Ising chain, with J₁, J₂, K and h

An infinite chain has spins σ = ±1. The energy is the sum over i of w = J₁σᵢ₋₁σᵢ + J₂σᵢ₋₂σᵢ + Kσᵢ₋₃σᵢ₋₂σᵢ₋₁σᵢ − hσᵢ. Bound the least energy per site, E₀, over all sequences, for (J₁, J₂, K, h) = (1, 3, 1, 1) and (−1, 2, 2, 7).

A sequence is a walk v → v′ on 8 states, the last three symbols, and w(x) is the cost of appending x. For any function u, u(v′) − u(v) telescopes, so E₀ ≥ min [w + u(v′) − u(v)] over all steps. Any cycle's mean cost is an upper bound, and the best u reaches the minimum mean cycle.

For (1, 3, 1, 1), no step is cheaper than appending + to −−−, so E₀ ≥ −1 − 3 − 1 − 1 = −6.

v | w(+) | w(−)
+++ | 4 | −4
++− | 0 | 0
+−+ | −4 | 4
+−− | −4 | 4
−++ | 2 | −2
−+− | 2 | −2
−−+ | −2 | 2
−−− | −6 | 6

Write the state as abd. A linear program finds the best polynomial u of each degree.
Karp's algorithm finds the cycle (++−), which gives E₀ ≤ −2. Gaps are relative to the full range of the energy per site, from the minimum to the maximum mean cycle, 8.
Degree 1, 3 coefficients: u = d/2 gives E₀ ≥ −5, a gap of 38%.
Degree 2, 6 coefficients: u = (b + d − 2ad − bd)/2 gives E₀ ≥ −2. Then no excess Δ = w + u(v′) − u(v) + 2 is negative:

v | u | Δ(+) | Δ(−)
+++ | −1/2 | 6 | 0
++− | 3/2 | 0 | 0
+−+ | −1/2 | 0 | 6
+−− | −1/2 | 0 | 4
−++ | 3/2 | 2 | 0
−+− | −1/2 | 4 | 0
−−+ | 3/2 | 0 | 2
−−− | −5/2 | 0 | 8

Δ vanishes along ++− → +−+ → −++ → ++−, which repeats (++−), so E₀ = (−J₁ − J₂ − K − h)/3 = −2. Other cycles, such as (++−−), have no excess either. In all, 6 steps on 5 states lie on such cycles. The largest eigenvalue of their adjacency matrix is the root 1.2207 of x⁴ − x − 1, whose logarithm, 0.199, is the residual entropy per site. Now vary h ≥ 0 alone. As E₀ is concave, certificates at the crossings and limits (not shown) prove the whole table.

a ground state | E₀ | range
(++−−) | −2 | 0 ≤ h ≤ 1
(++−) | (−5 − h)/3 | 1 ≤ h ≤ 4
(+++−) | (−2 − h)/2 | 4 ≤ h ≤ 12
(+) | 5 − h | h ≥ 12

For (−1, 2, 2, 7), no step is cheaper than appending + to +−+, so E₀ ≥ −1 − 2 − 2 − 7 = −12.

v | w(+) | w(−)
+++ | −4 | 4
++− | −6 | 6
+−+ | −12 | 12
+−− | −6 | 6
−++ | −8 | 8
−+− | −2 | 2
−−+ | −8 | 8
−−− | −10 | 10

Degree 1, 3 coefficients: u = (5a + 18b + 19d)/4 gives E₀ ≥ −11/2. Then no excess Δ = w + u(v′) − u(v) + 11/2 is negative:

v | u | Δ(+) | Δ(−)
+++ | 21/2 | 3/2 | 0
++− | 1 | 0 | 5/2
+−+ | 3/2 | 0 | 29/2
+−− | −8 | 13/2 | 9
−++ | 8 | 0 | 13/2
−+− | −3/2 | 13/2 | 1
−−+ | −1 | 13/2 | 13
−−− | −21/2 | 5 | 31/2

Δ vanishes along ++− → +−+ → −++ → +++ → ++−, which repeats (+++−), so E₀ = (−2K − h)/2 = −11/2. No other cycle ties. A cheapest fault, …(+++−) ++++− (+++−)…, pays 3/2 on +++ → +++. Now vary J₂ alone.

a ground state | E₀ | range
(+) | J₂ − 6 | J₂ ≤ 1/2
(+++−) | −11/2 | 1/2 ≤ J₂ ≤ 43/6
(+++−−) | (−6 − 3J₂)/5 | 43/6 ≤ J₂ ≤ 8
(++−−) | 2 − J₂ | J₂ ≥ 8